A ground-state bootstrap for a spin-½ chain of period two with XX, XZ, YY and ZX terms

Each cell n ∈ ℤ has two spins ½, with Pauli matrices (Xₙ, Yₙ, Zₙ) and (X′ₙ, Y′ₙ, Z′ₙ), and

H = Σₙ [X′ₙXₙ₊₁ − 0.25 X′ₙZₙ₊₁ + 1.5 YₙY′ₙ − 1.5 ZₙX′ₙ].

Without a trial state, bound ⟨ZₙX′ₙ⟩ and the energy per cell, e, in every translation-invariant ground state.

Bounds are rounded outwards (lower ones down, upper ones up). Widths and percentages come from the printed bounds.

A ground state is stationary and no local operator A can lower its energy, so ⟨[H, A]⟩ = 0 and ⟨A†[H, A]⟩ ≥ 0. For example,

[H, Xₙ] = 2i(−0.25X′ₙ₋₁Yₙ − 1.5YₙX′ₙ − 1.5ZₙY′ₙ),
[H, Zₙ] = 2i(−X′ₙ₋₁Yₙ + 1.5XₙY′ₙ),
[H, X′ₙ] = 2i(−1.5YₙZ′ₙ),
[H, Z′ₙ] = 2i(1.5YₙX′ₙ + 1.5ZₙY′ₙ − Y′ₙXₙ₊₁ + 0.25Y′ₙZₙ₊₁).

A semidefinite program over locally translation-invariant density matrices on four spins (ordered 1, 1′, 2, …) gives only ⟨ZₙX′ₙ⟩ ≥ −1. Each line adds one equation, or the real part of one inequality, rescaled and with its strings translated to the origin. It was picked for its gain and brevity, from up to 12 violated ones tried at that step. Its value at the previous optimum and the program's new bound follow. Any last steps that gained almost nothing are left out.
- A = Y₁ − iX₁X′₁: ⟨6Z₁X′₁ − 2X′₁X₂ + X′₁Z₂ − X′₁X′₂⟩ ≥ 6 (was −6.00), and now ⟨ZₙX′ₙ⟩ ≥ 0.724.
- A = 2X′₁ − iX₁Y′₁ + iY₁Z′₁: ⟨6X₁Z′₁ + 18Y₁Y′₁ + 12Z₁X′₁ + 6X′₁X₂ − 2X′₁Z₂ + 4Z₁X₂ − Z₁Z₂ − X′₁X′₂⟩ ≤ −12 (was 5.53), and now ⟨ZₙX′ₙ⟩ ≥ 0.767.
- A = X′₁Y₂X′₂: ⟨X₁X′₁ + 4Z₁X′₁ + 6X′₁X₂ − 6X′₁Z′₂ − 6Y₁Z′₁Y₂X′₂⟩ = 0 (was −5.30), and now ⟨ZₙX′ₙ⟩ ≥ 0.866.
- A = Y₁: ⟨6X₁X′₁ + X′₁X₂ + 4X′₁Z₂⟩ = 0 (was 1.12), and now ⟨ZₙX′ₙ⟩ ≥ 0.875.

Starting afresh from ⟨ZₙX′ₙ⟩ ≤ 1:
- A = X′₁Y₂X′₂: ⟨X₁X′₁ + 4Z₁X′₁ + 6X′₁X₂ − 6X′₁Z′₂ − 6Y₁Z′₁Y₂X′₂⟩ = 0 (was 4.00), and now ⟨ZₙX′ₙ⟩ ≤ 0.977.

Starting afresh from e ≤ 3.134:
- A = X₁ − Z′₁ + 2iY₁X′₁: ⟨24X₁Z′₁ − 24Y₁Y′₁ + 24Z₁X′₁ − 10X′₁X₂ + 3X′₁Z₂ − 2X′₁X′₂⟩ ≥ 24 (was −71.93), and now e ≤ 0.009.
- A = 2Y₁ − Y′₁ − iX₁X′₁: ⟨12X₁Z′₁ − 6Y₁Y′₁ − 18Z₁X′₁ + 10X′₁X₂ − 3X′₁Z₂ + 2X′₁X′₂⟩ ≤ −12 (was 32.31), and now e ≤ 0.008.
- A = Z₁ + X′₁ − iX₁Y′₁: ⟨6X₁Z′₁ + 9Y₁Y′₁ + 6Z₁X′₁ + 4X′₁X₂ − X′₁Z₂⟩ ≤ −6 (was 20.97), and now e ≤ −1.773.

The state may be averaged over complex conjugation and over the Pauli strings that commute with H, which settles many equations. With the remaining ones that fit the window (for single strings A within it), and the inequalities of all A on k adjacent spins, the bounds are as follows. Widths are those of e, relative to the estimate |e| ≈ 3.12169 from the trial state below.

spins | k | equations | ⟨ZₙX′ₙ⟩ | e | width / |e| | time
3 | 1 | 2 | −0.572 to 1 | −3.321 to 0.001 | 106% | 0.07 s
4 | 2 | 6 | 0.937 to 0.976 | −3.134 to −2.989 | 4.6% | 0.1 s
5 | 3 | 28 | 0.97407 to 0.97480 | −3.12262 to −3.1196 | 0.097% | 1 s
6 | 3 | 132 | 0.97440 to 0.97477 | −3.12262 to −3.1199 | 0.087% | 14 s

A matrix-product state of bond dimension 16 has ⟨ZₙX′ₙ⟩ = 0.97476 and proves e ≤ −3.12169. On five spins:

conditions | ⟨ZₙX′ₙ⟩
equations only | −0.975 to 0.97480
equations, k = 1 | −0.470 to 0.97480
equations, k = 2 | 0.941 to 0.97480
equations, k = 3 | 0.97407 to 0.97480
e ≤ −3.12169 only | 0.967 to 0.981
equations, k = 3, e ≤ −3.12169 | 0.97419 to 0.97480

The interval from commutators, of width 0.00073, is 19 times narrower than the one from the trial energy, of width 0.014. On five spins positivity alone gives e ≥ −3.12333, and commutators raise that to −3.12262, closing about 43% of its gap to −3.12169. Without a trial state, the best bounds are 0.97440 ≤ ⟨ZₙX′ₙ⟩ ≤ 0.97477 and −3.12262 ≤ e ≤ −3.1199. They come from the first table's row for six spins. The programs' certificates are not printed.